Branching on symmetry in a 2-RDM bound: 8 electrons in 7 orbitals of maleimide with its N–H10 bond stretched to 1.75 Å

Maleimide (C₄H₃NO₂, SMILES O=C1C=CC(=O)N1, with its heavy atoms numbered from the left), with its N–H10 bond stretched from 1.01 to 1.75 Å. Bond lengths in Å: O1–C2, C5–O6 1.20. We keep 8 electrons in 7 atom-centred combinations of RHF/6-31G orbitals, and freeze the other 42. They are 1 = sp(N→H10), 2 = s(H10), 3 = p(O1), 4 = p(C2), 5 = p(C5), 6 = p(O6), 7 = p(N).

H = Σ h_pq E_pq + ½ Σ (pq|rs)(E_pq E_rs − δ_qr E_ps), where E_pq = a_p†a_q + b_p†b_q, and a and b annihilate up and down electrons. Our bounds are for this finite model, defined by these rounded integrals, with h_pq = h_qp, (pq|rs) = (qp|rs) = (rs|pq) and all others zero. All energies are in millihartree.
h11 = −3302, h22 = −2143, h33 = −2174, h44 = −2264, h55 = −2264, h66 = −2174, h77 = −3061, h12 = −147, h34 = −159, h36 = −6, h37 = −6, h45 = 41, h47 = −107, h56 = −159, h57 = −107, h67 = −6
(11|11) = 825, (11|22) = 370, (11|33) = 216, (11|44) = 300, (11|55) = 300, (11|66) = 216, (11|77) = 658, (22|22) = 647, (22|33) = 171, (22|44) = 195, (22|55) = 195, (22|66) = 171, (22|77) = 303, (33|33) = 808, (33|44) = 369, (33|55) = 151, (33|66) = 115, (33|77) = 219, (44|44) = 644, (44|55) = 220, (44|66) = 151, (44|77) = 331, (55|55) = 644, (55|66) = 369, (55|77) = 331, (66|66) = 808, (66|77) = 219, (77|77) = 711
(12|12) = 9, (14|14) = 1, (15|15) = 1, (17|17) = 78, (27|27) = 5, (34|34) = 5, (45|45) = 1, (47|47) = 4, (56|56) = 5, (57|57) = 4
(11|12) = −11, (11|34) = −4, (11|36) = 1, (11|37) = 8, (11|45) = −2, (11|47) = −9, (11|56) = −4, (11|57) = −9, (11|67) = 8, (22|12) = −6, (22|34) = −1, (22|37) = 2, (22|45) = −1, (22|56) = −1, (22|67) = 2, (33|12) = 1, (33|34) = −15, (33|35) = 2, (33|36) = −1, (33|37) = 7, (33|45) = −3, (33|46) = 3, (33|47) = −6, (33|56) = −1, (44|12) = −4, (44|34) = −7, (44|35) = −1, (44|37) = 1, (44|45) = −5, (44|46) = 5, (44|47) = −8, (44|56) = −3, (44|67) = 1, (55|12) = −4, (55|34) = −3, (55|35) = 5, (55|37) = 1, (55|45) = −5, (55|46) = −1, (55|56) = −7, (55|57) = −8, (55|67) = 1, (66|12) = 1, (66|34) = −1, (66|35) = 3, (66|36) = −1, (66|45) = −3, (66|46) = 2, (66|56) = −15, (66|57) = −6, (66|67) = 7, (77|12) = −14, (77|34) = −5, (77|36) = 1, (77|37) = 9, (77|45) = −2, (77|47) = −6, (77|56) = −5, (77|57) = −6, (77|67) = 9
(12|37) = −1, (12|47) = 1, (12|57) = 1, (12|67) = −1, (13|17) = 1, (14|17) = −4, (15|17) = −4, (16|17) = 1, (17|24) = 1, (17|25) = 1, (17|27) = 8, (34|37) = −1, (37|47) = −1, (56|67) = −1, (57|67) = −1

We want a narrow window on the energy E of the lowest singlet. Does symmetry help more than further positivity conditions? The variational 2-RDM (two-electron reduced density matrix) lower bound, or bootstrap, is a semidefinite program. Its unknowns are the one- and two-body moments (expectation values), and it minimizes ⟨H⟩ under conditions that the true state meets. The moments that it finds, the minimizer, need not be those of any state. They can be taken real, and averaged over spin rotations and the changes of orbitals' signs that leave H unchanged. We start with the sum rules ⟨N⟩ = 8, ⟨E_pq N⟩ = 8⟨E_pq⟩ and ⟨S²⟩ = 0, and with ⟨O†O⟩ ≥ 0 for every O that removes two electrons (the P condition), adds two (Q) or moves one (G). Our plan from the start is to branch on a symmetry. In the first step we compare that with some cheap conditions, and then we set a target for the gap. At each later step we try further conditions, going on to larger ones, up to a limit, if none gains much. We shortlist them by their results, and from that list keep the cheapest that meets the target, or else the cheapest that gains at least three quarters as much as the best.

For orbital 1, say, α1 = a1†a1, β1 = b1†b1, α1′ = 1 − α1, n1 = E11, m1 = 2 − n1, q1 = n1 − 1, S1 is its spin, and z1 and s1 project on zero and single occupation. A configuration lists the number of electrons in each orbital. The upper bound comes from a trial state, here the lowest singlet eigenvector, at −13129.789. Its main configurations, with their weights rounded down, are 1111112 15.9%, 1120112 9.7%, 1111022 9.7%, 2011112 6.8%, 1120022 5.4%, 2020112 4.7%. Numbers are computed in floating point unless they are called proved. Proved bounds are rounded outwards. Unproved energies and gains can be off by 1 in their last digit, as we round them so that they add up. Working uses the printed numbers, an expectation value given without working uses the unrounded moments, and a 0 may be a small number rounded.

Step 1. P, Q and G give −13138.427, which leaves a gap of 8.638. We show a few of the moments, rounded, in units of 10⁻⁴. We mostly pick ones that differ a lot from the trial state's, or that a test below depends on.
moment | meaning | trial state | minimizer
q1 | excess electrons in sp(N→H10) | 2824 | 2990
s2 | s(H10) singly occupied | 6102 | 6183
S1·S3 | spin correlation of sp(N→H10) and p(O1) | −37 | −144
S4·S7 | spin correlation of p(C2) and p(N) | −706 | −935
S5·S7 | spin correlation of p(C5) and p(N) | −706 | −935
E47 | an electron from p(N) to p(C2) | 4135 | 4239
E57 | an electron from p(N) to p(C5) | 4135 | 4239
Against the trial state, the minimizer changes the terms of H that move no electrons by −17.79. Among the others, it saves most on moving an electron from p(N) to p(C2) (−2.99), then an electron from p(N) to p(C5) (−2.99).

To find the numbered tests, we scan thousands of simple inequalities at the minimizer, and pick a few that it breaks, favouring short ones with a large estimated gain.

(1) X = q1 + q2, the electrons in sp(N→H10) and s(H10) less 2, takes integer values, so X² ≥ X.
⟨X⟩ = ⟨q1 + q2⟩ = 2990 + (−2745) = 245
⟨X²⟩ = ⟨2 − s1 − s2 + 2 q1q2⟩ = 20000 − 6018 − 6183 + 2(−3805) = 189
⟨½X(X − 1)⟩ = ½(189) − ½(245) = −28, which is impossible. The trial state gives 3.1.

Erdahl's T1 condition is ⟨O†O + OO†⟩ ≥ 0 for any sum O of products of three annihilators. The three-body terms cancel. T2 is like T1, but for products of a creator followed by two annihilators. Braces limit O to some orbitals. Three sets in braces give the orbitals for each of O's three factors. Doublet or quartet limits O to that spin. We can ask that a few orbitals have a positive reduced density matrix, with only the electron numbers and spins that the other orbitals can complete. Its higher moments are new unknowns, shared with any other condition on those orbitals.
A condition's cost is its number of Lagrange multipliers: one for an equation or inequality, and r(r + 1)/2 for each spin block with r rows, which makes 3724 for P, Q and G. Its least eigenvalue is that of its matrix at the current minimizer, in the moments' units, with a row for each distinct product of operators. Its gain is the rise in the bound when we add it and solve again. A density matrix has a row for each allowed state. Higher moments are chosen to make the least eigenvalue as large as possible, even where kept conditions share them.
To search for good orbitals for a type of condition, we estimate the gains of many choices, solve with up to three of the most promising, and list the best. Other candidates may just take the orbitals of a numbered test. In all we solve with 12 conditions, and list 6.
condition | cost | least eigenvalue | gain
(1) alone | 1 | – | 0.163
(1) for every choice of orbitals | 21 | – | 0.163
density matrix of {5,6,7} | 105 | −6.6 | 1.271
quartet T2 on {4,5,7}†{3,5,6}{4,5,6} | 171 | −28 | 0.271
quartet T2 on {4,5,6,7} | 300 | −63 | 0.688
T1 on {3,4,5,6}{3,4,5,6}{4,5,6,7} | 721 | −104 | 4.442

Now consider symmetry. Every term of H changes the number of electrons in {1,2} by an even amount, so an eigenstate can be taken to have a definite parity there, which is that of the number of singly occupied orbitals.
{1,2} is even in the trial state, which requires s1 − s2 = 0. The minimizer has ⟨s1 − s2⟩ = 6018 − 6183 = −165, which shows that it mixes in the other parity.

We can add the density matrix of such a set with both parities, or branch: solve once with only its even states and once with only its odd ones, and take the lower of the two bounds.
orbitals | both parities | even | odd | gain
{1,2} | −13138.264 | −13135.933 | −13004.057 | 2.494
As planned, we branch on {1,2}, which gains less than the best of the conditions above, even though we put a low cap on their cost. The density matrix with both parities already gives 0.163 of that gain. Adding all of T1 instead would gain 5.828 at a cost of 6958. The odd branch is already above the trial state, so only the even one needs more work, and its gap is 6.144. We set a target of 0.5. From now on, a density matrix keeps only the states that can occur in that branch.

Step 2.
moment | meaning | trial state | minimizer
S1·S7 | spin correlation of sp(N→H10) and p(N) | 102 | 165
S3·S5 | spin correlation of p(O1) and p(C5) | −4 | 69
S3·S6 | spin correlation of p(O1) and p(O6) | −174 | −342
E47 | an electron from p(N) to p(C2) | 4135 | 4222
E21n2 | an electron from sp(N→H10) to s(H10), times electrons in s(H10) | 2539 | 2462

(2) This tests the amplitude for moving an electron from sp(N→H10) to s(H10) with the T2 operators u = b1†a1a2, v = b2†a1a2 and w = b7†a2a7, writing (u,v) for ⟨u†v + vu†⟩.
(u,u) = ⟨α1β1′α2 + α1′β1α2′⟩ = ⟨½ s1 + ⅔ S1·S2⟩ = ½(6087) + ⅔(−4560) = 3.5
(v,v) = ⟨α1α2β2′ + α1′α2′β2⟩ = ⟨½ s2 + ⅔ S1·S2⟩ = ½(6087) + ⅔(−4560) = 3.5
(w,w) = ⟨α2α7β7′ + α2′α7′β7⟩ = ⟨½ m7 − z7 + ⅔ S2·S7⟩ = ½(3196) − 96 + ⅔(−150) = 1402
(u,v) = ⟨b2†b1 − b2†b1α1 − b2†b1α2⟩ = ⟨−½ E21n2 + ½ E21m1⟩ = −½(2462) + ½(2462) = 0
(u,w) = ⟨a1†b7†b1a7⟩ = ⟨−⅔ S1·S7⟩ = −⅔(165) = −110
(v,w) = ⟨a7†b2†b7a1⟩ = ⟨−⅙ E21m7 + ⅓ E27E71⟩ = −⅙(2657) + ⅓(1487) ≈ 53
For O = 11u − 5v + w, (O,O) = 121(3.5) + 25(3.5) + 1402 − 110(0) + 22(−110) − 10(53) = −1037, which is impossible. The trial state gives 514.

T2′ extends T2 by letting each of its two squares add its own single annihilators, on any of the same orbitals, to O.
We solve with 16 conditions, and list 7.
condition | cost | least eigenvalue | gain
T2 on {1,2,7}†{2}{1,7} | 99 | −7.3 | 0.090
density matrix of {3,4,7} | 105 | −4.4 | 1.169
T2′ on {4,5,6,7}†{6}{5,6} | 220 | −34 | 0.214
T1 on {4,5,6,7} | 220 | −59 | 1.160
T2 on {1,2,7} | 423 | −36 | 0.263
T1 on {3,4,5,6}{3,4,5,6}{4,5,6,7} | 721 | −84 | 2.711
T2 on {3,4,5,6,7}†{5,6}{6,7} | 750 | −58 | 0.693
We keep T1 on {3,4,5,6}{3,4,5,6}{4,5,6,7}, and the gap falls to 3.433.

Step 3.
moment | meaning | trial state | minimizer
q1m7 | excess electrons in sp(N→H10) times holes in p(N) | 1190 | 1282
S1·S2 | spin correlation of sp(N→H10) and s(H10) | −4566 | −4579
S1·S3 | spin correlation of sp(N→H10) and p(O1) | −37 | −74
S1·S7 | spin correlation of sp(N→H10) and p(N) | 102 | 150
E47 | an electron from p(N) to p(C2) | 4135 | 4187

(3) This tests the amplitude for moving two electrons from s(H10) and p(N) to sp(N→H10) and p(C2) with the T2 operators u = b1†a1a2, v = b7†a2a7, w = b7†a1a4 and x = b7†a1a5.
(u,u) = ⟨α1β1′α2 + α1′β1α2′⟩ = ⟨½ s1 + ⅔ S1·S2⟩ = 3
(v,v) = ⟨α2α7β7′ + α2′α7′β7⟩ = ⟨½ m7 − z7 + ⅔ S2·S7⟩ = 1323
(w,w) = ⟨α1α4β7′ + α1′α4′β7⟩ = ⟨¼ − ¼ q1 − ¼ q4 + ¼ q1q4 + ¼ q1m7 + ¼ q4m7 + ⅓ S1·S4 + ⅓ S1·S7 + ⅓ S4·S7⟩ = 2317
(x,x) = ⟨α1α5β7′ + α1′α5′β7⟩ = ⟨¼ − ¼ q1 − ¼ q5 + ¼ q1q5 + ¼ q1m7 + ¼ q5m7 + ⅓ S1·S5 + ⅓ S1·S7 + ⅓ S5·S7⟩ = 2317
(u,v) = ⟨a1†b7†b1a7⟩ = ⟨−⅔ S1·S7⟩ = −100
(u,w) = ⟨−a4†b1†b7a2⟩ = ⟨−⅙ E12E47 − ⅓ E42E17⟩ = −38
(u,x) = ⟨−a5†b1†b7a2⟩ = ⟨−⅙ E12E57 − ⅓ E52E17⟩ = −38
(v,w) = ⟨a1†a4†a7a2⟩ = ⟨⅙ E12E47 − ⅙ E42E17⟩ = 1030
(v,x) = ⟨a1†a5†a7a2⟩ = ⟨⅙ E12E57 − ⅙ E52E17⟩ = 1030
(w,x) = ⟨−a5†a4 + a5†a4α1 + a5†a4β7′⟩ = ⟨−⅓ E54 + ⅙ E54q1 + ⅓ E54m7 − ⅙ E14E51 − ⅙ E57E74⟩ = −8
For O = 20u + 3v − w − x, (O,O) = 400(3) + 9(1323) + 2317 + 2317 + 120(−100) − 40(−38) − 40(−38) − 6(1030) − 6(1030) + 2(−8) = −3595, which is impossible. The trial state gives 1083.

(4) An odd number of electrons in sp(N→H10), s(H10) and p(N) leaves a net spin. With Y = q1 + q2 − m7 + 1 and T = S1 + S2 + S7, Y + 2Tz is odd, so its square is at least 1, and averaging over rotations gives 3Y² + 4T² ≥ 3.
⟨Y²⟩ = ⟨3 + 2 q1 + 2 q2 − m7 − s1 − s2 + 2 z7 + 2 q1q2 − 2 q1m7 − 2 q2m7⟩ = 7118
⟨T²⟩ = ⟨¾ s1 + ¾ s2 + ¾ s7 + 2 S1·S2 + 2 S1·S7 + 2 S2·S7⟩ = 2141
⟨3Y² + 4T² − 3⟩ = 3(7118) + 4(2141) − 30000 = −82, which is impossible. The trial state gives 4.1.

A triangle inequality says that the probabilities of an occupation pattern on three spin orbitals and of its opposite have a nonnegative sum.
We solve with 16 conditions, and list 8.
condition | cost | least eigenvalue | gain
(4) for every choice of orbitals | 35 | – | 0.033
T1 on {1,2,6,7} | 220 | −19 | 0.163
T1 on {1,2}{1,2}{2,3,4,5,6,7} | 268 | −203 | 0.481
density matrix of {1,2,5,7} | 268 | −1.7 | 0.777
T2 on {1,7}†{1,7}{2,4,5} | 378 | −9.1 | 0.177
T2 on {1,4,5,7}†{1,2}{1,7} | 484 | −28 | 0.462
T2′ on {1,2}†{1,2}{4,5,7} | 673 | −57 | 0.391
all triangle inequalities | 728 | −3.5 | 0.033
We keep the density matrix of {1,2,5,7}, and the gap falls to 2.656.

Step 4.
moment | meaning | trial state | minimizer
S1·S3 | spin correlation of sp(N→H10) and p(O1) | −37 | −78
S1·S7 | spin correlation of sp(N→H10) and p(N) | 102 | 143
S2·S7 | spin correlation of s(H10) and p(N) | −112 | −164
E47 | an electron from p(N) to p(C2) | 4135 | 4178
E57 | an electron from p(N) to p(C5) | 4135 | 4168
Against the trial state, the minimizer changes the terms of H that move no electrons by −3.96. Among the others, it saves most on moving an electron from p(N) to p(C2) (−1.25), then an electron from p(N) to p(C5) (−0.95), then a pair from p(N) to sp(N→H10) (−0.42).

We solve with 37 conditions, and list 12. From a long list like this one we also drop some at random, but never the best of all.
condition | cost | least eigenvalue | gain
T1 on {4,5,6,7} | 220 | −4.4 | 0.019
T2 on {3,4,5,6,7}†{1,2}{1,2} | 225 | −107 | 0.140
T1 on {1,2}{1,2}{2,3,4,5,6,7} | 268 | −101 | 0.134
density matrix of {3,4,5,7} | 902 | −0.51 | 0.527
T2 on {1,2,3,4,5,6,7}†{1,2}{2,7} | 1456 | −57 | 0.152
density matrices of {1,5,6,7} and {3,4,5,7} | 1773 | −0.51 | 0.965
T2′ on {3,4,5,6,7}†{1,2,3}{1,2,3} | 1890 | −108 | 0.151
quartet T2 on {3,4,6,7}†{2,3,4,6}{1,3,4,5,6,7} | 2628 | −45 | 0.406
T1 on {1,3,4,5,6,7} | 2695 | −17 | 0.258
T2′ on {3,4,5,7} | 2928 | −29 | 0.223
quartet T2 on {3,4,5,7}†{1,3,4,5,6,7}{2,3,4,5,6,7} | 3570 | −45 | 0.723
all of T1 | 6958 | −122 | 0.758
We keep the density matrices of {1,5,6,7} and {3,4,5,7}, and the gap falls to 1.691.

Step 5.
moment | meaning | trial state | minimizer
S1·S3 | spin correlation of sp(N→H10) and p(O1) | −37 | −80
S1·S4 | spin correlation of sp(N→H10) and p(C2) | −19 | 19
E47 | an electron from p(N) to p(C2) | 4135 | 4164
E43q1 | an electron from p(O1) to p(C2), times excess electrons in sp(N→H10) | 2244 | 2447
E41E23 | electrons from sp(N→H10) to p(C2) and from p(O1) to s(H10) | −3738 | −4022

(5) This tests the amplitude for moving two electrons from sp(N→H10) and p(O1) to s(H10) and p(C2) with the T2 operators u = E41a1, v = E31a1, w = E32a1 and x = E51a1.
(u,u) = ⟨½ − ½ s1 − ½ q1q4⟩ = 2253
(v,v) = ⟨½ − ½ s1 − ½ q1q3⟩ = 1320
(w,w) = ⟨½ + ½ q1q2 − ½ q1q3 − ½ q2q3 − 2 S2·S3⟩ = 2912
(x,x) = ⟨½ − ½ s1 − ½ q1q5⟩ = 2215
(u,v) = ⟨−½ E43q1⟩ = −1223
(u,w) = ⟨½ E41E23⟩ = −2011
(u,x) = ⟨−½ E54q1⟩ = −47
(v,w) = ⟨½ E21 − ½ E21m1 + ½ E31E23⟩ = 123
(v,x) = ⟨−½ E53q1⟩ = 201
(w,x) = ⟨½ E51E23⟩ = 310
For O = 6u + 5v + 4w − x, (O,O) = 36(2253) + 25(1320) + 16(2912) + 2215 + 60(−1223) + 48(−2011) − 12(−47) + 40(123) − 10(201) − 8(310) = −5999, which is impossible. The trial state gives 11437. Mixing in 5999/17436 ≈ 34% of the trial state would repair it, so alone it can close at most that much of the gap.

We solve with 8 conditions, and list 7.
condition | cost | least eigenvalue | gain
(5) alone | 1 | – | 0.051
(5) with any coefficients | 10 | −78 | 0.053
T1 on {1,5,7}{1,2,4,7}{2,3,4,5,6} | 3332 | −87 | 0.184
all of T1 | 6958 | −144 | 0.445
T2 on {1,3,4,5,7}†{1,2,3,4,7}{1,2,3,4,7} | 9150 | −182 | 0.237
T2 on {1,2,3,4,5,6,7}†{2,4,5,7}{1,2,3,4,7} | 28504 | −253 | 0.589
T2′ on {2,3,4,5,6,7} | 30201 | −39 | 1.204
We keep T2′ on {2,3,4,5,6,7}, and the gap falls to 0.487.

That meets the target. Without branching, the same additions and the density matrix of {1,2} with both parities would leave 0.498. For comparison, the even branch would leave 2.149 with all of T1 at a cost of 6958, or 0.169 with all of T2′ at a cost of 74781.

For the conditions that we kept, the Lagrange multipliers write H as a constant plus terms with nonnegative expectation values (a sum-of-squares certificate, too long to print). Rounding them and the trial state, checking in exact arithmetic and rounding the result outwards proves that the odd branch is at least −13004.057, and that −13130.277 ≤ E ≤ −13129.788.
Evaluating the certificate in the trial state shows where the remaining gap is, rounded so as to add up: 0.015 in P, 0.012 in Q, 0.250 in G, 0.005 in T1 on {3,4,5,6}{3,4,5,6}{4,5,6,7}, 0.098 in the density matrix of {1,2,5,7}, 0.022 in the density matrices of {1,5,6,7} and {3,4,5,7} and 0.085 in T2′ on {2,3,4,5,6,7}. The other condition has under 0.001.